Casimir inequalities for the spin-(1, ½, 1, ½) Heisenberg chain with bond pattern J, J, J′, J′

Each cell n ∈ ℤ has spins aₙ, bₙ, cₙ and dₙ of lengths 1, ½, 1 and ½ (ħ = 1), and

H = Σₙ [2 (aₙ·bₙ + bₙ·cₙ) + cₙ·dₙ + dₙ·aₙ₊₁].

Bound the ground-state energy per cell, e, in exact rationals by adding angular momenta.

Bounds and percentage ranges are rounded outwards (lower ends down, upper ends up), but a fraction's decimal after ≈ is rounded to the nearest. The gap and percentages come from the printed bounds.

Averaged over n, let x = ⟨aₙ·bₙ + bₙ·cₙ⟩/2 and y = ⟨cₙ·dₙ + dₙ·aₙ₊₁⟩/2, so that e = 4x + 2y. A block here is two groups of spins, with one coupling inside each and one between them. The pairs in a group of total length A add up to [A(A + 1) − Σs(s + 1)]/2, and groups of lengths A ≥ B have a scalar product in [−B(A + 1), AB]. A block's lowest level, averaged over its images under the lattice's symmetries, is a linear inequality on the means, and a linear program combines these.

Single bonds give x ≥ −1 and y ≥ −1, so e ≥ −4 − 2 = −6.

Blocks of three spins:
- b₁·(a₁ + c₁) ≥ −½×(2 + 1), so x ≥ −3/4 (the last optimum had −1).
- d₁·(c₁ + a₂) ≥ −½×(2 + 1), so y ≥ −3/4 (was −1).
Then e = 4x + 2y ≥ −3 − 3/2 = −9/2 = −4.5. An optimal point is x = −3/4, y = −3/4. Such blocks of four, five or six gain nothing in x and y alone.

All two-group blocks of up to six among seven consecutive spins (ordered a₁, b₁, c₁, d₁, a₂, …), with 15 unknowns, stay at −9/2.

From above, take products of blocks in which two groups at full length are coupled to their least total spin. The projection theorem gives the moments, and a bond between blocks has their product. Periods of 1 and 2 cells were searched.
- Single spins, repeated every cell: point a₁, c₁ up and b₁, d₁ down. Then x = −1/2 and y = −1/2, so e ≤ −3.
- Pairs, repeated every cell: couple a₁ with b₁ to total spin ½, pointing up, so that ⟨a₁·b₁⟩ = −1, ⟨aᶻ₁⟩ = 2/3 and ⟨bᶻ₁⟩ = −1/6; likewise c₁ with d₁, pointing up. Then x = (−1 − 1/9)/2 = −5/9 and y = (−1 − 1/9)/2 = −5/9, so e ≤ −10/3 ≈ −3.3333.
- Up to five spins, repeated every cell: couple a₁ + c₁ (spin 2) with b₁ + d₁ (spin 1) to total spin 1, pointing up, so that, for example, ⟨a₁·b₁⟩ = −3/4, ⟨aᶻ₁⟩ = 3/4 and ⟨bᶻ₁⟩ = −1/4. Then x = −3/4 and y = (−3/4 − 3/16)/2 = −15/32, so e ≤ −63/16 = −3.9375.

Numerically, locally translation-invariant density matrices on 9 spins certify e ≥ −4.3757 (2 s for the best cluster tried), and a matrix-product state of bond dimension 32 certifies e ≤ −4.3716 (0.5 s). The gap between the rational bounds −9/2 and −63/16 is 0.563, about 13% of |e| ≈ 4.3716. By the numerical bounds, the rational lower bound's own error is 22 to 23% of that gap.

The matrix-product state has x = −0.735 and y = −0.716 (uncertified). Its excess over −9/2 is the sum of each inequality's slack times its multiplier:

inequality | slack | multiplier | product
x ≥ −3/4 | 0.015 | 4 | 0.060
y ≥ −3/4 | 0.034 | 2 | 0.068

These products, from the rounded means, add up to 0.128.